Cutting pteridine into fragments: lower bounds in the Hubbard model

The molecule is C₆H₄N₄, with the SMILES c1cnc2ncncc2n1. Its 10 heavy atoms, numbered in that order, have one π orbital each, and the 11 bonds are 1–2–…–10, 1–10 and 4–9. The Hamiltonian is H = −t Σ hᵢⱼ + Σ εᵢnᵢ + U Σ nᵢ↑nᵢ↓, where hᵢⱼ = Σσ (c†ᵢσ cⱼσ + h.c.) hops along a bond. Here t = 1 and U = 3, so energies are in units of t. The site energy εᵢ is −0.5 on nitrogens 3, 5, 7 and 10, and 0 elsewhere.

We bound E₀, the lowest energy of this finite lattice model with 10 π electrons, using interacting pieces of at most six atoms.

Bounds are rounded outwards (lower ones down, upper ones up), unless marked “about”. Gaps and percentages come from the printed numbers.

From above, the best determinant found, which breaks spin symmetry with |n↑ − n↓| up to 0.58, gives −8.571 and a Lanczos vector of spin 0 over 63,504 determinants gives E₀ ≤ −9.755, with a hopping energy of −12.1. For a lower bound, put xᵢ = nᵢ − 1 and qᵢ = xᵢ²/2. Since Σxᵢ = 0, the on-site terms equal 3Σqᵢ − 0.5x₃ − 0.5x₅ − 0.5x₇ − 0.5x₁₀ − 2, and any multiple μΣxᵢ can be subtracted. If H is cut into pieces, E₀ is at least the sum of their lowest eigenvalues, each taken over all electron numbers N and spins S (Anderson's bound).

Start with the hexagons. Each term is shared equally among those of the two pieces that contain it. Here μ = −0.6, which leaves a constant of −2.

piece | how many | N, S | energy ≥
−(h₁₂ + h₁,₁₀ + h₂₃ + h₃₄ + h₉,₁₀) − 0.5h₄₉ + 3(q₁ + q₂ + q₃ + q₁₀) + 1.5(q₄ + q₉) + 0.6(x₁ + x₂) + 0.1(x₃ + x₁₀) + 0.3(x₄ + x₉) | 1 | 6, 0 | −4.393
−(h₄₅ + h₅₆ + h₆₇ + h₇₈ + h₈₉) − 0.5h₄₉ + 1.5(q₄ + q₉) + 3(q₅ + q₆ + q₇ + q₈) + 0.3(x₄ + x₉) + 0.1(x₅ + x₇) + 0.6(x₆ + x₈) | 1 | 6, 0 | −4.402

So E₀ ≥ −2 − 4.393 − 4.402 = −10.795.

The next table tunes the shares, then adds a free-electron piece that spans the whole graph (its minimum is −Σ|one-electron levels|), and then lets overlapping pieces trade terms Sᵢ·Sⱼ, xᵢxⱼ and longer hops that cancel in the sum. Each entry has its own tuned μ.

pieces | how many | atoms in each | equal | tuned | free piece | trades | gap/hopping energy | seconds
bonds | 11 | 2 | −17.81 | −17.76 | −13.84 | −13.84 | 34% | 2.4
stars (an atom and its neighbours) | 10 | 3–4 | −11.92 | −11.02 | −11.02 | −11.01 | 10% | 3.8
connected triples | 14 | 3 | −12.57 | −11.81 | −11.54 | −11.52 | 15% | 6.2
hexagons | 2 | 6 | −10.80 | −10.80 | −10.66 | −10.54 | 6.5% | 6.3
connected sets of four | 20 | 4 | −12.65 | −10.80 | −10.80 | −10.39 | 5.2% | 23
bonds with all their neighbours | 11 | 4–6 | −11.87 | −10.72 | −10.72 | −10.27 | 4.3% | 23

For the bonds with all their neighbours, the three steps remove 54%, 0% and 21% of the equal shares' gap. The connected sets of four end above the hexagons, although the latter have up to six atoms. Without the free piece, the tuned bonds do worse than simply dropping U, which gives about −15.86.

Here is a whole certificate on the hexagons, with the shares from the column “trades” rounded. Here μ = −0.6, which leaves a constant of −2. A piece's slack is its mean in the trial state less its bound.

piece | copies | N, S | energy ≥ | slack
−(h₁₂ + h₁,₁₀ + h₂₃) − 0.1(h₁₄ + h₂₉) − 0.7(h₃₄ + h₉,₁₀) − 0.3h₄₉ + 3(q₁ + q₂ + q₃ + q₁₀) + 1.5(q₄ + q₉) + 0.6(x₁ + x₂) + 0.1(x₃ + x₁₀) + 0.3x₄ + 0.2x₉ | 1 | 6, 0 | −3.289 | 0.285
−0.7(h₄₅ + h₈₉) − 0.1(h₄₇ + h₆₉) − 0.3h₄₉ − (h₅₆ + h₆₇ + h₇₈) + 1.5(q₄ + q₉) + 3(q₅ + q₆ + q₇ + q₈) + 0.3x₄ + 0.1(x₅ + x₇) + 0.6(x₆ + x₈) + 0.4x₉ | 1 | 6, 0 | −3.294 | 0.280
0.1(h₁₄ + h₂₉ + h₄₇ + h₆₉) − 0.3(h₃₄ + h₄₅ + h₈₉ + h₉,₁₀) − 0.4h₄₉ | 1 | free | −1.960 | 0.222

So E₀ ≥ −2 − 3.289 − 3.294 − 1.960 = −10.543. The slacks add up to 0.787, which is this certificate's gap up to rounding, and 36% of that lies in the piece on {1, 2, 3, 4, 9, 10}. The best entry in the table of all the cuts gives −10.27 ≤ E₀ ≤ −9.755.